Free energy of the four-state Potts antiferromagnet on the honeycomb lattice

The infinite honeycomb lattice has sites A and B in each cell (x,y). The bonds are A–B, A–B(−1,0), A–B(0,−1) and their translates, where a bare letter means cell 0. Each site has one of the colours a, b, c, d, and δᵢⱼ is 1 for equal colours and 0 otherwise. The Boltzmann weight has a factor (1/10)^δᵢⱼ for each bond. Z sums these weights on a box of N sites with free boundaries. Bound p = lim (ln Z)/N, which is −βf per site.

Bounds are rounded outwards (lower ones down, upper ones up). Gaps and percentages come from the printed numbers.

Give the states a, b, c, d independent probabilities (1/46, 1/46, 11/23, 11/23) on A; (11/23, 11/23, 1/46, 1/46) on B. By Gibbs–Bogoliubov, p is at least any state's entropy plus its mean log weight, here 0.8720 + 0.0624 ln(1/10), so p ≥ 0.7283.

Order the sites by y, then x, then letter, and write the weight as a product of one factor W per site, which depends on that site and on a few earlier ones, its shield. Summing over the last site turns its W into a number R(shield), and so on backwards, so each site multiplies Z by between min R and max R. Moving a positive factor from some sites in one W to their translates in another leaves p unchanged, and can make R more even. Each site is numbered 0, and its shield 1, 2, … is the first k of its list, but always includes those before the semicolon, with which it interacts.
A: B(−1,0), B(0,−1); B(1,−1), B(2,−1), B(3,−1), B(−2,0), B(4,−1)
B: A; B(1,−1), B(−1,0), B(2,−1), B(3,−1), B(−2,0), B(4,−1)
Shield states are listed up to permuting the colours.

With nothing moved, only the sites that interact with site 0 matter.
A: W = (1/10)^(δ₀₁ + δ₀₂), so R(aa) = 1/100 + 3 = 301/100, R(ab) = 2×1/10 + 2 = 11/5.
B: W = (1/10)^δ₀₁, and R = 1/10 + 3 = 31/10 always.
Hence 11/5 × 31/10 ≤ e^(2p) ≤ 301/100 × 31/10, and 0.959 ≤ p ≤ 1.117.

At k = 2, move factors from 1,2 of A to 0,2 of B.
A: W = (1/10)^(δ₀₁ + δ₀₂) · (8/11)^δ₁₂, so R(aa) = 2/275 + 3×8/11 = 602/275, R(ab) = 2×1/10 + 2 = 11/5.
B: W = (1/10)^δ₀₁ · (11/8)^δ₀₂, so R(aa) = 11/80 + 3 = 251/80, R(ab) = 1/10 + 11/8 + 2 = 139/40.
Hence 602/275 × 251/80 ≤ e^(2p) ≤ 11/5 × 139/40, and 0.963 ≤ p ≤ 1.018.

At k = 3, move factors from 1,2 of A to 0,2 of B and 1,2 of B to 0,3 of A.
A: W = (1/10)^(δ₀₁ + δ₀₂) · (8/11)^δ₁₂ · (19/21)^δ₀₃, so R(aaa) = 0.007 + 3×0.727 = 2.188, R(aab) = 0.0073 + 0.6580 + 2×0.7273 ≈ 2.120, R(aba) = R(abb) = 0.090 + 0.100 + 2 = 2.190, R(abc) = 2×0.100 + 0.905 + 1 = 2.105.
B: W = (1/10)^δ₀₁ · (11/8)^δ₀₂ · (21/19)^δ₁₂, so R(aaa) = R(aab) = 0.1520 + 3×1.1053 ≈ 3.468, R(aba) = R(abb) = R(abc) = 0.100 + 1.375 + 2 = 3.475.
Hence, rounding outwards, 2.104 × 3.467 ≤ e^(2p) ≤ 2.191 × 3.475, and 0.993 ≤ p ≤ 1.015.

At k = 4, move factors from 1,2 of A to 0,2 of B; 1,3 of A to 0,4 of B; 2,3 of A to 3,0 of B; 1,2 of B to 0,3 of A and 1,3 of B to 0,1 of A.
A: W = (1/10)^(δ₀₁ + δ₀₂) · (11/15)^δ₁₂ · (41/42)^(δ₁₃ + δ₂₃) · (29/32)^δ₀₃ · (140/141)^δ₀₁, so R(aaaa) = R(aaab) = 0.006 + 3×0.699 = 2.103, R(aaba) = R(aabb) = R(aabc) = 0.0073 + 0.6646 + 2×0.7333 ≈ 2.139, R(abaa) = R(abab) = R(abac) = 0.088 + 0.098 + 2×0.976 = 2.138, R(abba) = R(abbb) = R(abbc) = 0.0969 + 0.0885 + 2×0.9762 ≈ 2.138, and otherwise R = 2.106.
B: W = (1/10)^δ₀₁ · (15/11)^δ₀₂ · (42/41)^(δ₀₃ + δ₀₄) · (32/29)^δ₁₂ · (141/140)^δ₁₃, so R(aaaa) = 3.493, R(aaab) = 3.516, R(aaba) = 3.491, R(aabb) = 3.515, R(aabc) = 3.515, R(abaa) = 3.493, R(abab) = 3.524, R(abac) = 3.515, R(abba) = 3.499, R(abbb) = 0.100 + 1.431 + 2 = 3.531, R(abbc) = R(abcb) = 3.521, R(abca) = 0.102 + 1.364 + 1.024 + 1 = 3.490, R(abcc) = 3.513, R(abcd) = 3.512.
Hence, rounding outwards, 2.102 × 3.490 ≤ e^(2p) ≤ 2.139 × 3.531, and 0.996 ≤ p ≤ 1.011.

Next, arbitrary moved factors are optimized for each side separately, the lower one by a local search. The upper bound is then the Markov entropy decomposition, which replaces the entropy per site by that of a site given its shield. Gaps are relative to Δ = p − 0.5228, the gain over uniformly random states, which is 0.482 at the midpoint of the best bounds.
k | shield states | p ≥ | p ≤ | gap/Δ | time
1 | 3 | 0.959 | 1.117 | 33% | 0.1 s
2 | 4 | 0.969 | 1.017 | 10% | 0.2 s
3 | 10 | 1.000 | 1.015 | 3.1% | 0.2 s
4 | 30 | 1.0040 | 1.0059 | 0.39% | 0.3 s
5 | 102 | 1.0045 | 1.0058 | 0.27% | 0.6 s
6 | 374 | 1.00477 | 1.00496 | 0.039% | 4 s
7 | 1,430 | 1.00481 | 1.00494 | 0.027% | 1 s

Adding B(2,−1) for A and B(2,−1) for B at k = 4 divides the gap by 7.9, while adding B(3,−1) for A and B(3,−1) for B at k = 5 removes 32% of it. The Bethe approximation, 1.00396, lies 0.18% of Δ below the best lower bound. At k = 6, the upper bound is 1.117 with nothing moved, no better with one-site factors, 1.00829 with pairs, 1.00514 with triples and 1.00496 with four-site factors, as with all factors.

The local distribution that attains the k = 7 upper bound has, uncertified, ⟨δᵢⱼ⟩ = 0.032, against 0.042 in the product state. With the weight (1/10)^(δᵢⱼ) changed to w^(δᵢⱼ), w = 5/51 gives p ≤ 1.00401 and w = 51/500 gives p ≤ 1.00589. As p is convex in ln w, with slope (3/2)⟨δᵢⱼ⟩, chords to p ≥ 1.00481 prove 0.0269 ≤ ⟨δᵢⱼ⟩ ≤ 0.0364, averaged over bonds. For the entropy s = p − (3/2)⟨δᵢⱼ⟩ ln(1/10) that means 1.097 ≤ s ≤ 1.131, out of ln 4 = 1.386.